Boundary terms in a cluster bound for the t–J model on the square lattice with flux π at n = 1/4

Spin-½ electrons move on an infinite two-dimensional lattice with sites A and B in each cell, and the operators c are projected so that no site is doubly occupied. Each cell's bonds, with the far end's cell offset in brackets, are of two types:
  α: A–B, B–A(1,0), with t = 1
  β: A–A(0,1), with t = 1; B–B(0,1), with t = −1
Each site has four bonds.

  H = Σ_bonds [−t T_ij + J(S_i·S_j − (1/4) n_i n_j)],

with T_ij = Σ_σ (c†_iσ c_jσ + h.c.), n_i = n_i↑ + n_i↓ and S_i the spin at i. Here J = 0.2. There are n = 1/4 electrons per site, or 1/2 per cell, and e is the ground-state energy per site.

Take the cluster A00 B00 A01 B01 A02 B02 A10 A11, with sites numbered 1 to 8 in that order. Sites are named by position, so B10 is site B of cell (1,0). Which equalities between the means of equivalent operators raise its lower bound on e most, starting from equal weights?

Bounds are rounded outwards (lower ones down, upper ones up). Gaps and percentages come from the printed numbers.

Averaging a ground state over the lattice's symmetries keeps its energy and gives equivalent terms equal means. All sites are equivalent. Symmetries may change signs of c, so within a type a hopping on a bond of opposite t counts with a minus sign. So if a cluster operator h has the same total coefficient, for each type of term, as one cell of H − μ Σ n_i, then 2e − 0.5μ = ⟨h⟩, which is at least the lowest level λ of h over all sectors of particle number and Sᶻ. Each bound has its own best μ, and a cluster's means refer to a mixture of the lowest states of h with the right density. The cluster has the bonds α 12 27 34 48 56, β 13 24 35 46 78. Equal weights give
  h = −0.4(T_12 + T_13 + T_27 + T_34 + T_35 + T_48 + T_56 + T_78) + 0.4(T_24 + T_46) + 0.08(S_1·S_2 + S_1·S_3 + S_2·S_4 + S_2·S_7 + S_3·S_4 + S_3·S_5 + S_4·S_6 + S_4·S_8 + S_5·S_6 + S_7·S_8) − 0.02(n_1 n_2 + n_1 n_3 + n_2 n_4 + n_2 n_7 + n_3 n_4 + n_3 n_5 + n_4 n_6 + n_4 n_8 + n_5 n_6 + n_7 n_8) − μ[0.25(n_1 + n_2 + n_3 + n_4 + n_5 + n_6 + n_7 + n_8)],
and e ≥ −0.7696 at μ ≈ −2.26. The largest sector has 560 states. Some of the means that should agree are (uncertified)
  T_12 0.462, T_27 0.327, T_34 0.500, T_48 0.500, T_56 0.135;
  S_1·S_2 0.008, S_2·S_7 0.004, S_3·S_4 0.027, S_4·S_8 0.005, S_5·S_6 0.004;
  n_1 n_2 0.031, n_2 n_7 0.016, n_3 n_4 0.107, n_4 n_8 0.018, n_5 n_6 0.016;
  T_13 0.462, −T_24 0.500, T_35 0.327, −T_46 0.500, T_78 0.135;
  S_1·S_3 0.008, S_2·S_4 0.027, S_3·S_5 0.004, S_4·S_6 0.005, S_7·S_8 0.004;
  n_1 n_3 0.031, n_2 n_4 0.107, n_3 n_5 0.016, n_4 n_6 0.018, n_7 n_8 0.016;
  n_1 0.250, n_2 0.338, n_3 0.338, n_4 0.500, n_5 0.125, n_6 0.162, n_7 0.125, n_8 0.162.

Upper bounds come from trial states. Uncorrelated sites, filled at random, have energy −0.00625. A Fermi sea with one fixed spin direction on each site (a net spin of 0.12 per site) gives e ≤ −0.5895. Separate strips holding 7/8 of the bonds, in matrix-product states of bond dimension 50, give e ≤ −0.5530. A gap is the distance from a lower bound to −0.5895, relative to the energy −0.00625 + 0.5895 ≈ 0.5833 gained over the uncorrelated sites.

If operators F and G are equivalent in the lattice, a multiple of F − G may be added to h, and the best one forces ⟨F⟩ = ⟨G⟩. The sign changes can also make a mean vanish. Such operators are left out here, although forcing them to zero may gain more than any of these relations. We write S_ij = ½ c†_i σ c_j + h.c. (σ being the Pauli matrices). For the five types of operator whose means disagree most, among simple ones on up to three orbitals, imposing just the most violated relation gives
  n_4 − n_7, with mean 0.375: e ≥ −0.7383;
  −T_24 − T_78, with mean 0.365: e ≥ −0.7586;
  T_34 − T_56, with mean 0.365: e ≥ −0.7586;
  n_8 T_46 + n_4 T_13, with mean 0.194: e ≥ −0.7568;
  n_4 T_12 − n_6 T_48, with mean 0.194: e ≥ −0.7568.
Each step below makes such trials and keeps the best, reoptimizing all coefficients. An arrow is a translation, and ~ another symmetry.
step | F | G | their sites | ⟨F⟩, ⟨G⟩ before | both after | lower bound | its rise as a share of the starting gap
1 | n_4 | n_7 | B01 ~ A10 | 0.500, 0.125 | 0.405 | −0.7383 | 17%
2 | n_4 T_27 | n_4 T_56 | B01 B00 A10 ~ B01 A02 B02 | 0.256, 0.012 | 0.078 | −0.7228 | 8.6%
3 | n_3 | n_6 | A01 ~ B02 | 0.369, 0.169 | 0.251 | −0.7215 | 0.7%
4 | T_37 | T_58 | A01 A10 → A02 A11 | 0.342, 0.028 | 0.168 | −0.7160 | 3.1%
5 | T_27 | T_56 | B00 A10 ~ A02 B02 | 0.521, 0.278 | 0.394 | −0.7100 | 3.3%
6 | n_4 | n_1 | B01 ~ A00 | 0.278, 0.167 | 0.238 | −0.7073 | 1.5%
7 | T_56 | T_34 | A02 B02 → A01 B01 | 0.408, 0.259 | 0.334 | −0.7041 | 1.8%
8 | n_7 T_23 | n_8 T_14 | A10 B00 A01 ~ A11 A00 B01 | 0.021, −0.043 | −0.027 | −0.7022 | 1.1%
9 | −n_2 T_68 | −n_6 T_28 | B00 B02 A11 ~ B02 B00 A11 | 0.044, −0.049 | −0.020 | −0.6996 | 1.4%
10 | n_3 T_27 | n_5 T_48 | A01 B00 A10 → A02 B01 A11 | 0.108, 0.057 | 0.078 | −0.6984 | 0.7%
11 | n_8 T_36 | n_3 T_68 | A11 A01 B02 ~ A01 B02 A11 | 0.035, −0.023 | 0.011 | −0.6967 | 0.9%
12 | n_5 T_23 | −n_6 T_14 | A02 B00 A01 ~ B02 A00 B01 | −0.025, −0.059 | −0.045 | −0.6955 | 0.7%
13 | n_2 | n_8 | B00 ~ A11 | 0.278, 0.212 | 0.251 | −0.6944 | 0.6%
14 | S_5·S_48 | S_3·S_27 | A02 B01 A11 → A01 B00 A10 | 0.018, −0.013 | 0.0001 | −0.6933 | 0.6%
15 | n_1 T_23 | −n_4 T_23 | A00 B00 A01 ~ B01 B00 A01 | −0.037, −0.062 | −0.053 | −0.6925 | 0.4%

At step 2 the largest mismatch, 0.602 between T_27 and T_56, would have gained 0.0075, against 0.0155 for the one kept. Steps 2, 4, 8, 9, 10, 11, 12, 14 and 15 bring in operators that h did not contain. Rounded to three decimals, the final certificate, at μ = −2.453, adds to h
  0.209(n_4 − n_7) + 0.034(n_4 T_27 − n_4 T_56) + 0.123(n_3 − n_6) + 0.061(T_37 − T_58) + 0.062(T_27 − T_56) + 0.191(n_4 − n_1) + 0.006(T_56 − T_34) + 0.133(n_7 T_23 − n_8 T_14) + 0.115(−n_2 T_68 + n_6 T_28) + 0.034(n_3 T_27 − n_5 T_48) + 0.129(n_8 T_36 − n_3 T_68) + 0.13(n_5 T_23 + n_6 T_14) + 0.091(n_2 − n_8) + 0.129(S_5·S_48 − S_3·S_27) + 0.123(n_1 T_23 + n_4 T_23).
With 0, 1, 2, … electrons the lowest levels are about 0.00, −0.158, −0.159, −0.158, −0.130, 0.47, 1.36, 2.63, 4.37. The proved minimum gives e ≥ [−0.1586 − 2.453 × 0.5]/2 ≥ −0.6926. A separate certificate, not shown, has less rounded coefficients, and its own minimum over all particle numbers gives −0.6925.

Optimizing the weights of H's terms imposes 31 relations and gives −0.6963. Whole families add to that:
family | more relations | lower bound | share of that gap closed
+ T_ij | 6 | −0.6924 | 3.7%
+ n_k n_i n_j | 40 | −0.6948 | 1.4%
+ n_i n_j | 12 | −0.6953 | 0.9%
+ S_i·S_j | 12 | −0.6956 | 0.7%
+ the families on up to two orbitals together | 30 | −0.6903 | 5.6%
The single families' largest mismatches at the optimized weights are T_18 0.277 against T_58 0.118; n_2 n_5 n_8 0.011 against n_1 n_6 n_8 0.000; n_5 n_8 0.059 against n_1 n_8 0.043; S_6·S_7 0.015 against S_1·S_6 0.011.
The last row took 1 s from a warm start, and the 15 chosen relations reach 97% of its gain over their starting point.

The gap 0.1008 of the best bound splits among the terms of H by the difference of their uncertified means (each T as on the first bond of its type):
term | coefficient per site | mean in the bound | in the best trial state | part of the gap
T_ij on α bonds | −1 | 0.345 | 0.295 | 0.050
T_ij on β bonds | −1 | 0.345 | 0.295 | 0.050
Four smaller terms, not listed, make up 0.001.

Result: −0.6903 ≤ e ≤ −0.5895, a gap of 17%. The lower bound comes from adding the families on up to two orbitals together, by a separate certificate that is not shown.